Choosing moments to bound the energy of the dication of benzocyclobutadiene in the Pariser–Parr–Pople model

The neutral parent is C₈H₆, with the SMILES C1=Cc2ccccc21. Its eight carbons, numbered in that order, have one π orbital each, and the nine bonds are 1–2–…–8, 1–8 and 3–8. The Hamiltonian is H = −t Σ hᵢⱼ + U Σ nᵢ↑nᵢ↓ + Σ Vᵢⱼ(nᵢ − 1)(nⱼ − 1), where hᵢⱼ = Σσ (c†ᵢσ cⱼσ + h.c.) hops along a bond. Here t = 2.4 eV and U = 11.26 eV. The geometry is idealized as flat, with bonds of 1.4 Å and regular rings. The last sum has each pair of atoms once. At r Å apart, Vᵢⱼ is Ohno's form U/√(1 + (Ur/14.4)²) rounded to 0.01 eV, which at the shortest distances gives 7.59 eV at 1.40 Å, 6.11 eV at 1.98 Å and 5.25 eV at 2.425 Å.

E₀ is the lowest energy of this finite lattice model with six π electrons. Which of 11 families of constraints raise a lower bound on it most?

Bounds are rounded outwards (lower ones down, upper ones up), and in the table of candidates, shares between 1.5% and 2% are rounded down. Unless stated otherwise, gaps and percentages come from the printed numbers.

The Hückel levels are ±5.654, ±3.545, ±2.629 and ±0.630 eV, so six free electrons close a shell below a gap of 1.999 eV, at a total of −23.66 eV. With the interaction, the best determinant found gives E₀ ≤ −14.220 eV, and a Lanczos vector of spin 0 over 3136 determinants gives E₀ ≤ −15.353 eV. Their difference, 1.133 eV, serves as the correlation energy.

A ground state makes the matrix ⟨A†B⟩ positive semidefinite for A, B in any list of operators, and has ⟨A†(Σnᵢ − 6)⟩ = 0, so the least ⟨H⟩ under these conditions is a lower bound. The first list has 1, cᵢσ, nᵢ, nᵢ↑nᵢ↓, cᵢ↑cᵢ↓, the spins Sᵢ and their adjoints. Averaging over spin rotations and the symmetry (1↔2, 3↔8, 4↔7, 5↔6) leaves 116 unknown moments, and the bound is −20.779 eV. No state has the optimal moments found. They make atom 4 empty, single and double with probabilities p₀ = 0.151, p₁ = 0.849 and p₂ = 0.000, for which Cauchy–Schwarz limits √(⟨h₃₄⟩² + ⟨h₄₅⟩²) to √(8p₁)(√p₀ + √p₂) = 1.01, yet they have √(1.231² + 1.278²) = 1.77.

At atom 3 the equations of motion are
  [c₃↑, H] = −2.4c₂↑ − 2.4c₄↑ − 2.4c₈↑ + 11.26n₃↓c₃↑ + φc₃↑,
  [n₃↓c₃↑, H] = 11.26n₃↓c₃↑ + φn₃↓c₃↑ − 2.4(n₃↓c₂↑ − S⁻₃c₂↓ + c†₂↓c₃↑c₃↓) − 2.4(n₃↓c₄↑ − S⁻₃c₄↓ + c†₄↓c₃↑c₃↓) − 2.4(n₃↓c₈↑ − S⁻₃c₈↓ + c†₈↓c₃↑c₃↓),
where φ = 7.59(n₂ − 1) + 7.59(n₄ − 1) + 7.59(n₈ − 1) + 6.11(n₁ − 1) + … is the potential of the other atoms.
They suggest some of these 11 candidates, each taken together with adjoints, spin-rotated images and i ↔ j:
- Hubbard operators: nᵢ↓cᵢ↑ on the 8 atoms
- spin-flip hops: c†ᵢ↑cⱼ↓ on the 9 bonds
- triplet pairs: cᵢ↑cⱼ↑ on the 9 bonds
- spin-dressed electrons: Sᶻᵢcⱼ↑ + S⁻ᵢcⱼ↓ on the 9 bonds
- pair-dressed holes: c†ⱼ↓cᵢ↑cᵢ↓ on the 9 bonds
- electron triples: cᵢ↑cᵢ↓cⱼ↑ on the 9 bonds
- assisted hops: Σσ (nᵢ,−σ − ½)c†ᵢσ cⱼσ on the 9 bonds
- distant charge dressings: nᵢcₖ↑ on the 10 pairs i, k two bonds apart
- distant hops: c†ᵢσ cₖσ′ on the 10 pairs i, k two bonds apart
- two-site density matrices: ρ ⪰ 0 on the 9 bonds
- three-site density matrices: ρ ⪰ 0 on the 12 connected triples

Each round tries every candidate left. The table gives the share of the remaining gap that it closes, and the best is kept. A row ends when its family is kept. We stop after six rounds. Figures for sets whose bounds aren't printed use unrounded values.

candidate | round 1 | round 2 | round 3 | round 4 | round 5 | round 6
Hubbard operators | 29% | 18%
spin-flip hops | 0% | 1% | <0.1% | 1% | 1% | 0%
triplet pairs | 0% | 0.2% | 0% | 0.3% | 0.1% | 0%
spin-dressed electrons | 0% | 18% | 10% | 11% | 12%
pair-dressed holes | 19% | 11% | 2% | 3% | 5% | 7%
electron triples | 0% | 0.2% | 0.1% | 0.3% | 0.2% | 0.4%
assisted hops | 19% | 18% | 16%
distant charge dressings | 12% | 1.5% | 12% | 14%
distant hops | 15% | 8% | 9% | 6% | 8% | 14%
two-site density matrices | 28% | 0% | 0% | 0% | 0% | 0%
three-site density matrices | 54%

round | added | moments | largest block | seconds for the kept set | E₀ ≥ | gap/correlation energy
1 | three-site density matrices | 554 | 8 | 0.5 | −17.828 | 218%
2 | Hubbard operators | 568 | 8 | 0.6 | −17.372 | 178%
3 | assisted hops | 730 | 26 | 1.0 | −17.053 | 150%
4 | distant charge dressings | 884 | 26 | 1.5 | −16.814 | 129%
5 | spin-dressed electrons | 1098 | 27 | 1.9 | −16.633 | 113%
6 | distant hops | 1351 | 36 | 3.5 | −16.448 | 97%

The spin-dressed electrons work together with the three-site density matrices: they raise the bound by under 0.001 eV in round 1, but by 0.441 eV in round 2. Once the three-site density matrices are in, the gain from two-site density matrices falls from 1.496 eV to under 0.001 eV. Leaving one family out of the final set multiplies its gap by 1.62 (three-site density matrices), 1.13 (Hubbard operators), 1.25 (assisted hops), 1.24 (distant charge dressings), 1.22 (spin-dressed electrons) and 1.17 (distant hops).

Here are some uncertified moments of the optima found, beside the symmetry-averaged trial state's.

moment | round 1 | round 2 | round 6 | trial state
⟨n₁⟩ | 0.611 | 0.593 | 0.576 | 0.578
⟨n₃⟩ | 0.886 | 0.902 | 0.904 | 0.906
⟨n₄⟩ | 0.819 | 0.789 | 0.807 | 0.791
⟨n₅⟩ | 0.683 | 0.716 | 0.712 | 0.725
⟨n₁↑n₁↓⟩ | 0.020 | 0.044 | 0.044 | 0.048
⟨n₃↑n₃↓⟩ | 0.138 | 0.168 | 0.172 | 0.170
⟨n₄↑n₄↓⟩ | 0.090 | 0.107 | 0.123 | 0.116
⟨n₅↑n₅↓⟩ | 0.067 | 0.084 | 0.092 | 0.093
⟨h₁₂⟩ | 0.883 | 0.842 | 0.783 | 0.774
⟨h₁₈⟩ | 1.076 | 1.100 | 1.119 | 1.194
⟨h₃₄⟩ | 1.284 | 1.242 | 1.225 | 1.195
⟨h₃₈⟩ | 0.694 | 0.606 | 0.590 | 0.389
⟨h₄₅⟩ | 1.167 | 1.181 | 1.171 | 1.184
⟨S₁·S₂⟩ | −0.072 | −0.031 | −0.056 | −0.057
⟨S₁·S₈⟩ | −0.179 | −0.200 | −0.160 | −0.178
⟨S₃·S₄⟩ | −0.261 | −0.200 | −0.188 | −0.183
⟨S₃·S₈⟩ | −0.102 | −0.107 | −0.035 | 0.001

The mean occupations per one-electron orbital, each rounded on its own, are:

level | round 1 | round 2 | round 6 | trial state
−5.654 | 1.963 | 1.977 | 1.967 | 1.971
−3.545 | 1.943 | 1.919 | 1.927 | 1.895
−2.629 | 1.952 | 1.881 | 1.852 | 1.859
−0.630 | 0.088 | 0.149 | 0.144 | 0.095
0.630 | 0.023 | 0.042 | 0.069 | 0.124
2.629 | 0.023 | 0.020 | 0.019 | 0.025
3.545 | 0.006 | 0.006 | 0.012 | 0.014
5.654 | 0.001 | 0.006 | 0.011 | 0.018

With the multipliers checked in interval arithmetic, the families kept give −16.448 ≤ E₀ ≤ −15.353 eV. For the plain Hubbard model on the same graph, in units of t, here is the bracket with the first list and Hubbard operators, and the share of it that one more family closes.

model | Hubbard, U = 1t | Hubbard, U = 2t | Hubbard, U = 4t
E₀ ≤ | −8.807 | −7.969 | −6.795
E₀ ≥ | −8.922 | −8.346 | −7.715
spin-flip hops | 0% | 0% | 0%
triplet pairs | 0% | 0% | 0%
spin-dressed electrons | 59% | 61% | 61%
pair-dressed holes | 9% | 6% | 5%
electron triples | 0% | 0% | 0%
assisted hops | 0% | 2% | 15%
distant charge dressings | 21% | 17% | 12%
distant hops | 0% | 0% | 0%
two-site density matrices | 1% | 6% | 19%
three-site density matrices | 24% | 36% | 47%